Onsager's lower bound for Tc¹⁹⁺

Tc¹⁹⁺ (chromium-like technetium) has 24 electrons and a fixed nucleus, with H = Σᵢ(−½∇ᵢ² − 43/rᵢ) + W (continuum, nonrelativistic, atomic units), where W sums 1/rᵢⱼ over 276 pairs. Bound its lowest energy E by replacing W with a one-electron potential.

Bounds are rounded outwards (lower ones down, upper ones up). Gaps and percentages come from the printed numbers.

The Hartree–Fock determinant [Ar] 3d⁶ ⁵D gives E ≤ −4023.9. Its repulsion, 974.9, is a spherical Hartree energy of 1080.1 less X = 105.2 for exchange and self-interaction. Dropping W leaves hydrogenic shells with 2, 8 and 14 electrons, so E ≥ −43²(2/2 + 8/8 + 14/18) ≥ −5136.2.

Smear each electron into a unit cloud ∝ exp(−|x − xᵢ|²/s²). By Newton's theorem two clouds repel by at most 1/rᵢⱼ, and the 24 clouds minus any screening charge σ have positive Coulomb energy, a square that we drop. If σ is a sum of Gaussians with charges q and radii a,

W ≥ Σᵢu(rᵢ) − D,  u(r) = Σq erf(r/√(a² + s²))/r − 1/(√(2π)s),  D = ΣΣqq′/√(π(a² + a′²)).

The electrons are now independent, so E is at least the sum of the 24 lowest levels of −½∇² − 43/r + u, less D. One Gaussian, with q = 21.5, a = 0.2 and s = 0.075, makes u = 21.5 erf(r/√0.045625)/r − 1/(0.075√(2π)) and D = 21.5²/(0.2√(2π)) ≤ 922.06. Sturm counts bound the levels from below, per electron: 1s² −817.56, 2s² −138.83, 2p⁶ −134.78, 3s² −45.24, 3p⁶ −42.32, 3d⁶ −35.44, so E ≥ −3278.50 − 922.06 ≥ −4200.6.

Mean radii run from 0.035 to 0.41, so let each electron take, at each r, the allowed s that makes u largest. Each row refits the parameters (the first four rows start from the later ones), and its gap is measured from −4023.9.

Gaussians in σ | total charge | allowed widths | E ≥ | gap | gap/X | seconds
1 | 21.5 | 0.075 | −4200.6 | 176.7 | 1.68 | 1
4 | 24 | 0.066 | −4174.9 | 151.0 | 1.44 | 0.9
3 | 24.04 | 0.043, 0.12 | −4136.6 | 112.7 | 1.07 | 1
3 | 24 | 0.033, 0.062, 0.13 | −4127.9 | 104.0 | 0.989 | 1
1 | 20.8 | all | −4166.1 | 142.2 | 1.35 | 0.7
2 | 23.4 | all | −4121.3 | 97.4 | 0.926 | 0.9
3 | 23.9 | all | −4118.7 | 94.8 | 0.901 | 3
4 | 23.9 | all | −4118.6 | 94.7 | 0.900 | 2

Of the first row's gap, more Gaussians alone remove 15%, free widths alone 20%, and both 46%.

With the single width 0.066, (q, a) = (1.1, 0.067), (6.6, 0.11), (7.8, 0.29), (8.5, 0.35) gives D ≤ 981.40 and, per electron, the lower bounds 1s² −805.58, 2s² −135.89, 2p⁶ −130.18, 3s² −42.88, 3p⁶ −40.03, 3d⁶ −33.92, so E ≥ −3193.48 − 981.40 ≥ −4174.9.

The last row's (q, a) = (1.6, 0.034), (5.7, 0.098), (8.1, 0.25), (8.5, 0.4) gives D ≤ 1025.92 (the unrounded sum of self-energies near 30.0, 132, 105, 72.1 and cross terms near 99.2, 58.0, 38.2, 194, 133, 165). At a few radii, with one term for each Gaussian and the smeared electron's self-energy last, adding the terms as rounded:

r | best s | u(r) | screened charge 43 − ru
0.02 | 0.025 | 40 + 63 + 36 + 24 − 16 = 147 | 40.1
0.05 | 0.033 | 27.7 + 57.7 + 35.8 + 23.8 − 12.1 = 132.9 | 36.4
0.1 | 0.050 | 15.7 + 45.7 + 34.1 + 23.3 − 8.0 = 110.8 | 31.9
0.2 | 0.084 | 8.0 + 27.7 + 29.0 + 21.7 − 4.7 = 81.7 | 26.7
0.5 | 0.19 | 3.20 + 11.39 + 15.81 + 15.12 − 2.10 = 43.42 | 21.3
1 | 0.44 | 1.60 + 5.69 + 8.06 + 8.35 − 0.91 = 22.79 | 20.2

Its lowest levels, beside those of the bare nucleus:

subshell | electrons | −43²/2n² | level ≥ | running sum
1s | 2 | −925 | −784.82 | −1569.64
2s | 2 | −231 | −132.90 | −1835.44
2p | 6 | −231 | −125.69 | −2589.58
3s | 2 | −103 | −40.68 | −2670.94
3p | 6 | −103 | −37.78 | −2897.62
3d | 6 | −103 | −32.50 | −3092.62

So E ≥ −3092.62 − 1025.92 ≥ −4118.6, and the gap of 94.7 is 2.4% of the upper bound's size and 9.7% of the repulsion. Deleting each Gaussian in turn, without refitting, costs 30, 156, 118 and 77.

Evaluating each step in the determinant splits the gap (uncertified):

source | first row | last row
smearing | 89.4 | 42.4
square: clouds about their spherical mean | 60.7 | 51.1
square: that mean minus σ | 21.3 | 0.1
the rest: orbital relaxation, mesh and rounding | 5.3 | 1.1

The hole energy, u minus the potential of σ, stands in for exchange. Per electron:

orbital | ⟨r⟩ | s there | exchange | hole energy | ratio
1s | 0.035 | 0.029 | −14.7 | −22.2 | 1.5
2s | 0.15 | 0.066 | −5.55 | −9.76 | 1.8
2p | 0.13 | 0.060 | −5.45 | −10.9 | 2.0
3s | 0.41 | 0.15 | −2.44 | −4.49 | 1.8
3p | 0.40 | 0.15 | −2.26 | −4.65 | 2.1
3d | 0.36 | 0.14 | −2.26 | −4.79 | 2.1

Summed over the determinant's electrons, hole energies overshoot exchange by 15, 41 and 34 in shells n = 1, 2 and 3. The gap is 3.0 times the 3d orbital's binding energy, 31.1, far too coarse for ionization energies.